Casimir bounds for spins 2 on a triangulated polyhedron with 10 vertices

All 10 sites have spin s = 2. H = Σ J Sᵢ·Sⱼ over 24 bonds:
J = 1 on the path 1–2–…–10, 1–6, 1–7, 1–8, 2–6, 2–8, 3–5, 3–6, 3–8, 4–8, 4–9, 5–9, 6–9, 6–10, 7–10, 8–10
Bound E₀, the lowest of its 9,765,625 energies, by splitting H into solvable pieces.

Bounds are rounded outwards (lower ones down, upper ones up). Gaps, the slack and its shares come from the printed numbers.

If H is a sum of pieces, E₀ is at least the sum of their lowest eigenvalues. S(A) sums the spins on the sites A, so S(A)² = Σ s(s+1) + 2Σ Sᵢ·Sⱼ. Two such spins of sizes a and b, coupled to c (written a ⊗ b → c), have S(A)·S(B) = [c(c+1) − a(a+1) − b(b+1)]/2. Images are under the 4 symmetries generated by (4 5)(6 8) and (1 7)(2 10)(3 9).

Minimizing each bond, E₀ ≥ −24×2×(2 + 1) = −144. That would need S₆·S(1,2,3,5,7,9,10) = −7×6 = −42, below its minimum −30.

A star is a site with some of its neighbours. A linear program shares the couplings among stars:
  0.5 S₆·S(1,2,3,5,7,9,10) ≥ −0.5×2×(14 + 1) = −15; likewise S₈·S(1,2,3,4,7,9,10)
  0.5 S₃·S(2,4,5,6,8) ≥ −0.5×2×(10 + 1) = −11; likewise S₉·S(4,5,6,8,10)
  0.5 S₁·S(2,6,7,8) ≥ −0.5×2×(8 + 1) = −9; likewise S₇·S(1,6,8,10)
  0.5 S₂·S(1,3,6,8) ≥ −0.5×2×(8 + 1) = −9; likewise S₁₀·S(6,7,8,9)
  0.5 S₄·S(3,5,8,9) ≥ −0.5×2×(8 + 1) = −9; likewise S₅·S(3,4,6,9)
Pairs in several pieces get their full J: 2×0.5 = 1 on 1–2, 1–6, 1–7, 2–3, 2–6, 3–4, 3–6, 4–5, 4–8 (and pairs equivalent by symmetry). So E₀ ≥ −2×15 − 2×11 − 2×9 − 2×9 − 2×9 = −106. No weights do better: ⟨Sᵢ·Sⱼ⟩ = −4 on 1–2, 1–6, 1–8, 2–6, 2–8, 3–4, 3–5, 3–6, 3–8, 4–5, 4–9, 5–9, 6–7, 6–9, 6–10, 7–8, 7–10, 8–9, 8–10; −6 on 1–7, 2–3, 4–8, 5–6, 9–10 obeys all such inequalities at this energy. But it makes S(1,6,7)² = 18 + 2×(−2×4 − 6) = −10, below its minimum 0.

Adding triangles:
  0.25 S(1,2,6)² ≥ 0; likewise S(1,2,8)², S(6,7,10)² and S(7,8,10)²
  0.25 S(1,6,7)² ≥ 0; likewise S(1,7,8)²
  0.25 S(2,3,6)² ≥ 0; likewise S(2,3,8)², S(6,9,10)² and S(8,9,10)²
  0.25 S(3,4,5)² ≥ 0; likewise S(4,5,9)²
  0.25 S(3,4,8)² ≥ 0; likewise S(3,5,6)², S(4,8,9)² and S(5,6,9)²
Pairs in several pieces get their full J: 2×0.5 = 1 on 1–2, 1–6, 1–7, 2–3, 2–6, 3–4, 3–6, 4–5, 4–8 (and pairs equivalent by symmetry). Subtract the squares' s(s+1) terms, 12×6 = 72. So E₀ ≥ −72. Bicliques such as S(6,8)·S(1,2,3,7,9,10) gain nothing.

S(A)², S(B)² and S(A)·S(B) commute, so mixed pieces are solvable too, bonded or not:
  S₆·S(1,2,3,5,7,9,10) + (1/6) S(1,2,3,5,7,9,10)² is least at 2 ⊗ 6 → 4: (−14) + (1/6)×42 = −7 [2 images]
  −(4/9) S(1,7)·S(3,4,5,9) + (7/36) S(1,7)² + (1/6) S(3,4,5,9)² is least at 4 ⊗ 5 → 9: −(4/9)×20 + (7/36)×20 + (1/6)×30 = 0
  −(1/6) S₂·S(4,5,7,9) + (1/18) S(4,5,7,9)² is least at 2 ⊗ 3 → 5: −(1/6)×6 + (1/18)×12 = −1/3 [2 images]
  −(1/6) S(2,3)·S(7,9,10) + (2/15) S(2,3)² + (1/30) S(7,9,10)² is least at 3 ⊗ 6 → 9: −(1/6)×18 + (2/15)×12 + (1/30)×42 = 0 [2 images]
  −(1/3) S(1,2)·S(7,10) + (2/15) S(1,2)² + (2/15) S(7,10)² is least at 4 ⊗ 4 → 8: −(1/3)×16 + (2/15)×20 + (2/15)×20 = 0
  −(23/135) S(1,7)·S(3,9) + (5/36) S(1,7)² − (14/135) S(3,9)² is least at 2 ⊗ 4 → 6: −(23/135)×8 + (5/36)×6 − (14/135)×20 = −703/270
  −(1/6) S₂·S(4,5,9) + (1/9) S(4,5,9)² is least at 2 ⊗ 1 → 3: −(1/6)×2 + (1/9)×2 = −1/9 [2 images]
  −(31/135) S₃·S(1,9) + (31/540) S(1,9)² is least at 2 ⊗ 4 → 6: −(31/135)×8 + (31/540)×20 = −31/45 [2 images]
Pairs in several pieces get their full J: 2×1/3 + 4/15 + 1/15 = 1 on 1–2, 2–3; 2×1/3 + 1/9 + 1/15 − 23/135 − 31/135 − 4/9 = 0 on 1–3; 1/3 + 1/9 − 4/9 = 0 on 1–4; 7/18 + 2×1/3 + 5/18 − 1/3 = 1 on 1–7; 2×1/3 + 31/270 − 1/6 − 23/135 − 4/9 = 0 on 1–9; 2×1/3 − 2×1/6 − 1/3 = 0 on 1–10, 2–10; 1/3 − 2×1/6 = 0 on 2–4; 2×1/3 − 4×1/6 = 0 on 2–9; 2×1/3 + 2/9 + 1/9 = 1 on 3–4; 3×1/3 − 2×1/6 − 28/135 − 2×31/135 = 0 on 3–9; 1/3 + 2×2/9 + 2×1/9 = 1 on 4–5 (and pairs equivalent by symmetry). Subtract the squares' s(s+1) terms, (91/15)×6 = 182/5. So E₀ ≥ −2×7 − 2×1/3 − 703/270 − 2×1/9 − 2×31/45 − 182/5 = −14923/270.

Any state's mean energy bounds E₀ from above. A collinear state with 4, 6, 8 down frustrates 1–2, 1–7, 2–3, 3–5, 4–8, 5–9, 7–10, 9–10 and gives −16×4 + 8×4 = −32. In a coupled state Sᵢ acts as gᵢS(A) (projection theorem), with g = 1 at first. Joining A to B adds the energy K times the product S(A)·S(B), where K = Σ J gᵢgⱼ over the bonds between them:
  Align S(1,10) to 4: g = 1/2.
  Align S(2,7) to 4: g = 1/2.
  Align S(3,9) to 4: g = 1/2.
  Align S(6,8) to 4: g = 1/2.
  S₄ with S₅, 2 ⊗ 2 → 2: product (6 − 6 − 6)/2 = −3, K = 1, energy −3; g scales by 1/2 and 1/2.
  S(3,9) with S(4,5), 4 ⊗ 2 → 2: product (6 − 20 − 6)/2 = −10, K = 4×1×(1/2)×(1/2) = 1, energy −10; g scales by (20 − 10)/6 = 5/3 and −2/3.
  S(1,10) with S(2,7), 4 ⊗ 4 → 4: product (20 − 20 − 20)/2 = −10, K = 3×1×(1/2)×(1/2) = 0.75, energy −7.5; g scales by 1/2 and 1/2.
  S(1,2,7,10) with S(3,4,5,9), 4 ⊗ 2 → 6: product (42 − 20 − 6)/2 = 8, K = 2×1×(1/4)×(5/6) = 5/12, energy 10/3; g scales by (20 + 8)/42 = 2/3 and 1/3.
  S(1…5,7,9,10) with S(6,8), 6 ⊗ 4 → 2: product (6 − 42 − 20)/2 = −28, K = 8×1×(1/6)×(1/2) + 4×1×(5/18)×(1/2) + 2×1×(−1/9)×(1/2) = 10/9, energy −280/9.
So E₀ ≤ −3 − 10 − 7.5 + 10/3 − 280/9 = −869/18, with S = 2.

method | certified E₀ | relative gap to −51.012
24 bonds | ≥ −144.000 | 182%
+ 358 stars | ≥ −106.000 | 108%
+ 16 triangles | ≥ −72.000 | 41%
+ 89 bicliques | ≥ −72.000 | 41%
13 pieces as above | ≥ −55.271 | 8.3%
best mixed pieces found (0.3 s) | ≥ −54.816 | 7.5%
SDP, ⟨O†O⟩ ≥ 0 for O linear in the spins (19 moments, <0.1 s) | ≥ −63.593 | 25%
SDP, O quadratic (344 moments, 0.3 s) | ≥ −52.501 | 2.9%
collinear | ≤ −32.000 | 37%
coupled | ≤ −48.277 | 5.4%
matrix-product state (80 multiplets kept, S = 1, 5 s) | ≤ −51.012 | 0

Uncertified ⟨Sᵢ·Sⱼ⟩, averaged over images, in the matrix-product state (coupled state in brackets): −3.41 (−2.50) on 1–2, −1.98 (−2.33) on 1–6, −2.71 (−2.50) on 1–7, −0.50 (1.67) on 2–3, −1.73 (−2.33) on 2–6, −2.48 (−2.50) on 3–4, −3.69 (−3.89) on 3–6, −2.64 (−3.00) on 4–5, 0.85 (1.56) on 4–8. The last split's slack, −51.012 + 55.271 = 4.259, divides among its pieces by how far their means in that state (from unrounded correlations) exceed their minima:
piece | mean | minimum | share with images
−(1/6) S(2,3)·S(7,9,10) + (2/15) S(2,3)² + (1/30) S(7,9,10)² | 0.52 | 0 | 24%
−(4/9) S(1,7)·S(3,4,5,9) + (7/36) S(1,7)² + (1/6) S(3,4,5,9)² | 0.82 | 0 | 19%
−(1/3) S(1,2)·S(7,10) + (2/15) S(1,2)² + (2/15) S(7,10)² | 0.69 | 0 | 16%
−(23/135) S(1,7)·S(3,9) + (5/36) S(1,7)² − (14/135) S(3,9)² | −2.14 | −703/270 | 11%
−(1/6) S₂·S(4,5,9) + (1/9) S(4,5,9)² | 0.106 | −1/9 | 10%
S₆·S(1,2,3,5,7,9,10) + (1/6) S(1,2,3,5,7,9,10)² | −6.81 | −7 | 9%
−(1/6) S₂·S(4,5,7,9) + (1/18) S(4,5,7,9)² | −0.20 | −1/3 | 6%
−(31/135) S₃·S(1,9) + (31/540) S(1,9)² | −0.604 | −31/45 | 4%
Rounding makes the shares total 99%.